Weighted cluster bounds for the t–J model on the hexagonal close-packed lattice at n = 1/4

Spin-½ electrons move on an infinite three-dimensional lattice with sites A and B in each cell, and the operators c are projected so that no site is doubly occupied. Each cell's bonds, with the far end's cell offset in brackets, are of two types:
  α: A–B, B–A(1,0,0), B–A(0,1,0), B–A(0,0,1), B–A(1,0,1), B–A(0,1,1)
  β: A–A(1,0,0), B–B(1,0,0), A–A(0,1,0), B–B(0,1,0), A–A(1,−1,0), B–B(1,−1,0)
Each site has twelve bonds.

  H = Σ_bonds [−t T_ij + J(S_i·S_j − (1/4) n_i n_j)],

with T_ij = Σ_σ (c†_iσ c_jσ + h.c.), n_i = n_i↑ + n_i↓ and S_i the spin at i. Here t = 1 and J = 0.4. There are n = 1/4 electrons per site, or 1/2 per cell, and e is the ground-state energy per site. How well do clusters of 2 to 10 sites bound e from below?

Bounds are rounded outwards (lower ones down, upper ones up), and a tiny safety margin can shift even round values. Unless stated otherwise, gaps and percentages come from the printed numbers.

Single bonds. Sharing each site's terms equally among its bonds writes H − μ Σ n_i, with μ = −12, as a sum of two-site operators h.
  α, 6 per cell: h = −T_12 + 0.4 S_1·S_2 − 0.1 n_1 n_2 + (n_1 + n_2). With N = 0 to 2 electrons the lowest levels are 0, 0 and 1.6.
  β, 6 per cell: the same h as α.
A cell has ⟨Σ n_i⟩ = 0.5, so e ≥ [6 × (0) + 6 × (0) − 12 × 0.5]/2 = −3.0000.

Upper bounds come from trial states. Uncorrelated sites, filled at random, have energy −0.0375. A Fermi sea with one fixed spin direction on each site (a net spin of 0.12 per site) gives e ≤ −1.2603. Separate rods holding 13/24 of the bonds, in matrix-product states of bond dimension 50, give e ≤ −1.2141. A gap is the distance from a lower bound to −1.2603, relative to the energy −0.0375 + 1.2603 = 1.2228 gained over the uncorrelated sites.

Anderson's clusters. Averaging a ground state over the lattice's symmetries keeps its energy and gives equivalent terms equal means. All sites are equivalent. So if a cluster operator h has the same total coefficient, for each type of term, as one cell of H − μ Σ n_i, then 2e − 0.5μ = ⟨h⟩, which is at least the lowest level λ of h over all sectors of particle number and Sᶻ. Each bound has its own best μ, and a cluster's means refer to a mixture of the lowest states of h with the right density. The table gives the lower bound on e when each total is shared equally, and when the shares are optimized. Sites are named by position, so B100 is site B of cell (1,0,0).
row | sites | shape | bonds | largest sector | equal weights | optimized | gap | seconds
(a) | A000 B000 A010 | triangle | 2α 1β | 6 | −3.0736 | −3.0001 | 142% | <0.1
(b) | A000 B000 A010 A100 | complete graph | 3α 3β | 12 | −3.0001 | −3.0001 | 142% | <0.1
(c) | B000 A001 B001 A011 A101 | seven triangles | 6α 3β | 30 | −2.9132 | −2.7754 | 124% | <0.1
(d) | B000 A010 B010 A100 B100 A110 | eight triangles | 6α 6β | 90 | −2.6913 | −2.6913 | 117% | <0.1
(e) | A011 B100 A101 B101 A111 A201 | eight triangles | 6α 5β | 90 | −2.8005 | −2.6867 | 117% | 0.1
(f) | A000 B000 A010 B010 A100 B100 A110 | eleven triangles | 7α 8β | 210 | −2.7062 | −2.6686 | 115% | 0.3
(g) | A021 B110 A111 B111 A121 A201 A211 | nine triangles | 6α 7β | 210 | −2.8493 | −2.6645 | 115% | 0.2
(h) | A000 B000 A010 B010 A100 B100 A110 B110 | 14 triangles | 8α 10β | 560 | −2.7383 | −2.6686 | 115% | 0.4
(i) | A010 B010 A020 A100 B100 A110 B110 A200 | 13 triangles | 7α 10β | 560 | −2.7889 | −2.6579 | 114% | 0.6
(j) | B000 B001 B010 A011 B011 B100 A101 B101 A111 | 15 triangles | 12α 9β | 1680 | −2.5780 | −2.5541 | 106% | 0.8
(k) | A011 B011 B100 A101 B101 A111 B111 A201 A211 | 15 triangles | 10α 10β | 1680 | −2.5926 | −2.4735 | 99% | 1
(l) | B000 A001 B001 B010 A011 B011 B100 A101 B101 A111 | 20 triangles | 14α 11β | 4200 | −2.4651 | −2.4231 | 95% | 3
(m) | B010 A011 B011 A021 B100 A101 B101 B110 A111 A201 | 20 triangles | 13α 11β | 4200 | −2.4523 | −2.3553 | 90% | 7
With equal weights (f), (g), (h) and (i) each lose to some smaller cluster. At equal size, optimized (e) beats (d), (g) beats (f), (i) beats (h), (k) beats (j) and (m) beats (l) despite having fewer bonds.

Number the sites as listed, from 1. Row (c) has bonds α 12 14 15 23 34 35, β 24 25 45. Its optimized weights, at μ = −7.36, round to
  h = −6(T_12 + T_14 + T_15 + T_23 + T_34 + T_35)/6 − 6(T_24 + T_25 + T_45)/3 + 2.4(S_1·S_2 + S_1·S_4 + S_1·S_5 + S_2·S_3 + S_3·S_4 + S_3·S_5)/6 + 2.4(S_2·S_4 + S_2·S_5 + S_4·S_5)/3 − 0.6(n_1 n_2 + n_1 n_4 + n_1 n_5 + n_2 n_3 + n_3 n_4 + n_3 n_5)/6 − 0.6(n_2 n_4 + n_2 n_5 + n_4 n_5)/3 + 2.95(n_1 + n_3)/2 + 11.77(n_2 + n_4 + n_5)/3.
With 0, 1, 2, … electrons the lowest levels are about 0.00, −1.870, −1.872, 0.64, 5.60, 12.52. The proved minimum gives e ≥ [−1.8723 − 7.36 × 0.5]/2 ≥ −2.7762. A separate certificate, not shown, has less rounded coefficients, and its own minimum over all particle numbers gives −2.7754.

Row (e) has bonds α 23 25 26 34 45 46, β 13 15 35 36 56. Its optimized weights, at μ = −8.16, round to
  h = −6.89(T_23 + T_25 + T_34 + T_45)/4 + 0.89(T_26 + T_46)/2 − 7.97(T_13 + T_15)/2 + 3.46 T_35 − 1.49(T_36 + T_56)/2 + 3.19(S_2·S_3 + S_2·S_5 + S_3·S_4 + S_4·S_5)/4 − 0.79(S_2·S_6 + S_4·S_6)/2 + 5.33(S_1·S_3 + S_1·S_5)/2 − 2.83 S_3·S_5 − 0.1(S_3·S_6 + S_5·S_6)/2 − 3.5(n_2 n_3 + n_2 n_5 + n_3 n_4 + n_4 n_5)/4 + 2.9(n_2 n_6 + n_4 n_6)/2 − 8.89(n_1 n_3 + n_1 n_5)/2 + 7.2 n_3 n_5 + 1.09(n_3 n_6 + n_5 n_6)/2 + 7.21 n_1 + 3.95(n_2 + n_4)/2 + 5.77(n_3 + n_5)/2 − 0.61 n_6.
The levels are about 0.00, −1.293, −1.295, −1.06, 0.55, 3.42, 10.51. The proved minimum gives e ≥ [−1.2953 − 8.16 × 0.5]/2 ≥ −2.6877. A separate certificate with less rounded coefficients gives −2.6867.

Row (j) has bonds α 14 17 24 27 34 39 45 59 67 69 78 89, β 13 16 25 28 36 47 49 58 79. In its certificate, at μ = −4.8, h is the sum over rows of the coefficient times the average of the operators.
operators | equal share | mean at equal shares (uncertified) | optimized coefficient, rounded
T_ij on β bonds, total −6:
  T_13, T_16, T_25, T_28, T_36, T_58 | 2/3 | 0.41 | 0.18
  T_47, T_49, T_79 | 1/3 | 0.48 | −6.18
S_i·S_j on β bonds, total 2.4:
  S_1·S_3, S_1·S_6, S_2·S_5, S_2·S_8, S_3·S_6, S_5·S_8 | 2/3 | −0.01 | 1.58
  S_4·S_7, S_4·S_9, S_7·S_9 | 1/3 | −0.04 | 0.82
n_i n_j on β bonds, total −0.6:
  n_1 n_3, n_1 n_6, n_2 n_5, n_2 n_8, n_3 n_6, n_5 n_8 | 2/3 | 0.02 | 5.13
  n_4 n_7, n_4 n_9, n_7 n_9 | 1/3 | 0.05 | −5.73
n_i, total 9.6:
  n_1, n_2, n_3, n_5, n_6, n_8 | 2/3 | 0.23 | −2.09
  n_4, n_7, n_9 | 1/3 | 0.29 | 11.69
The terms that leave no choice add −6(T_14 + T_17 + T_24 + T_27 + T_34 + T_39 + T_45 + T_59 + T_67 + T_69 + T_78 + T_89)/12 + 2.4(S_1·S_4 + S_1·S_7 + S_2·S_4 + S_2·S_7 + S_3·S_4 + S_3·S_9 + S_4·S_5 + S_5·S_9 + S_6·S_7 + S_6·S_9 + S_7·S_8 + S_8·S_9)/12 − 0.6(n_1 n_4 + n_1 n_7 + n_2 n_4 + n_2 n_7 + n_3 n_4 + n_3 n_9 + n_4 n_5 + n_5 n_9 + n_6 n_7 + n_6 n_9 + n_7 n_8 + n_8 n_9)/12.
The levels are about 0.00, −1.67, −2.708, −2.708, −2.45, −1.83, −0.78, 1.03, 3.53, 7.39. The proved minimum gives e ≥ [−2.7083 − 4.8 × 0.5]/2 ≥ −2.5542. A separate certificate with less rounded coefficients gives −2.5541. Equal weights let ⟨T_47⟩ exceed ⟨T_13⟩ by 0.07, and the optimum brings both to about 0.44.

Reweighting (j) gains 0.0239, or 1.8% of its gap at equal weights. By the unrounded bounds of separate runs, reweighting only n_i n_j gives 94% of that gain, only S_i·S_j gives 94%, only n_i gives 66% and only T_ij gives 36%. Reweighting all but n_i n_j gives 99%, all but S_i·S_j gives over 99%, all but n_i gives 95% and all but T_ij gives 95%.

The gap 1.2938 of (j) splits among the terms of H by the difference of their uncertified means:
term | coefficient per site | mean in the bound | in the best trial state | part of the gap
T_ij on α bonds | −3 | 0.38614 | 0.20980 | 0.5290
T_ij on β bonds | −3 | 0.44013 | 0.21032 | 0.6894
S_i·S_j on α bonds | 1.2 | −0.02305 | 0.01287 | 0.0431
n_i n_j on α bonds | −0.3 | 0.04103 | 0.05150 | −0.0031
S_i·S_j on β bonds | 1.2 | −0.02203 | 0.01286 | 0.0419
n_i n_j on β bonds | −0.3 | 0.02943 | 0.05144 | −0.0066
These approximate parts add up to 1.2937.

Result: −2.3553 ≤ e ≤ −1.2603, a gap of 90%. The lower bound comes from row (m), by a separate certificate that is not shown.